Torsional levels of 2-chlorostyrene

Let φ be the C(also bonded to C and Cl)–C–C–C dihedral angle of 2-chlorostyrene (SMILES C=Cc1ccccc1Cl). In cm⁻¹, on 2π-periodic functions,

H = −(d/dφ)F(d/dφ) + V, F = 1.27 − 0.07 cos φ + 0.21 cos 2φ,
V = 636 + 446 cos φ − 301 cos 2φ − 84 cos 3φ + 172 cos 4φ − 11 cos 5φ.

V was fitted to MP2/def2-TZVP energies along a relaxed scan (rms error 20 cm⁻¹), and F to the inverse reduced moment of inertia; the rounded numbers define H. Let E₀ < E₁ < … be the levels whose states are even in φ. Bound the ground level E₀ and the spacings above it, and find what they prove about the shape of 2-chlorostyrene. All claims are about this model, not about experiment.

Bounds, including derived ones, the tabulated min U and any figure marked "at least" or "at most", are rounded outwards (lower ones down, upper ones up). Percentages come from the printed numbers.

Between 0° and 180°, V peaks at 0° (858.0), 80° (1161.7) and 180° (156.0). The well at 31° has V = 795.16 and V″ = 1413.3, so its harmonic quantum is √(2·1.3101·1413.3) = 60.85 and its harmonic ground level 825.59. The well at 147° has V = 0.61 and V″ = 3038.2, so its harmonic quantum is √(2·1.4167·3038.2) = 92.78 and its harmonic ground level 47.00.

For any S(φ), Barta's inequality with exp S gives E₀ ≥ min U, where U = V − (FS′)′ − FS′². A cosine series S makes U a polynomial in cos φ, whose minimum is checked by Sturm's theorem.

S = −20 cos φ − 5.7 cos 2φ gives U ≈ 328.5 + 145.1 cos φ − 123.4 cos 2φ + 167.2 cos 3φ + 262.8 cos 4φ + 10.7 cos 5φ + 6.8 cos 6φ, with the minima 40.9 at 46° and 10.4 at 148°.

S = −7.45 cos φ + 6.85 cos 2φ + 5.26 cos 3φ gives a U with the minima 34.1 at 32°, 33.0 at 119° and 32.7 at 150°.

S = 7 cos φ + 1.117 cos 2φ − 4.644 cos 3φ − 3.787 cos 4φ gives a U with the minima 40.58 at 22°, 118 at 74°, 40.15 at 139° and 40.16 at 154°.

cosines in S | best min U found | distance to the upper bound 44.549170, relative to the zero-point energy 43.9 | time
1 | 0.6 | 100% | 60 ms
2 | 10.3 | 78% | 100 ms
3 | 32.6 | 27% | 100 ms
4 | 40.1 | 10% | 200 ms
6 | 41.6 | 6.7% | 300 ms
8 | 43.3 | 2.8% | 500 ms
12 | 44.06 | 1.1% | 0.99 s

Excited levels need another argument. Keep cos mφ for m ≤ M. Within the omitted waves H ≥ 1.05m², and only the first 5 of them couple back, so a finite matrix bounds every level from below. That floor passes E₉ only from m ≈ √(821.9/1.05) = 28.0. The upper ends are Ritz values, and the results after this table use M = 48. Rows that would repeat the one above are left out.

M | E₀ | E₉ | time
12 | [12, 45] | [340, 985] | 9 ms
18 | [44.5450, 44.5530] | [515, 864] | 20 ms
24 | [44.549146, 44.549190] | [705, 822] | 20 ms
30 | [44.549169, 44.549170] | [821.939963, 821.939964] | 30 ms

In this table Barta's bound with 4 cosines is passed at M = 18. The lowest harmonic level, 47.00, is too high by at least 2.4.

With E₁ in [121.8309, 121.8310], the spacing E₁ − E₀ is 77.281 to 77.282. The same truncation works in the other sector, where the bounds are subtracted before rounding. Among sin mφ, the lowest level is 0.25192 to 0.25193 above E₀. E₀ is about 111.5 below the lowest peak, at 180°.

Which levels belong to the well at 31°? A Ritz vector's residual, over the certified distance to the neighbouring levels, bounds the error in any probability (Davis–Kahan), here by 2×10⁻⁶. The weights from 0° to 80°, with its symmetric images, are:

level | energy | weight
E₀ | [44.549169, 44.549170] | ≤ 0.001
E₁ | [121.8309, 121.8310] | ≤ 0.001
E₂ | [179.1944, 179.1945] | ≤ 0.001
E₆ | [566.8246, 566.8247] | ≤ 0.001
E₇ | [677.7669, 677.7670] | ≤ 0.001
E₈ | [788.2258, 788.2259] | ≤ 0.001
E₉ | [821.939963, 821.939964] | ≥ 0.999

The omitted levels, E₃ to E₅, have weights of at most 0.001. So E₉ is the first of these levels to lie mostly in that range, and it is below the well's rim, 1161.7. That conformer of 2-chlorostyrene is 777.39 to 777.40 cm⁻¹ above the ground level. Against the well at 147°, the minima alone would say 794.55, and the harmonic levels 778.59.

Gaps and ratios use the printed bounds unless stated. Intermediate decimals and uncertified values are each rounded from full precision, but the harmonic levels and the differences between wells use the printed ones.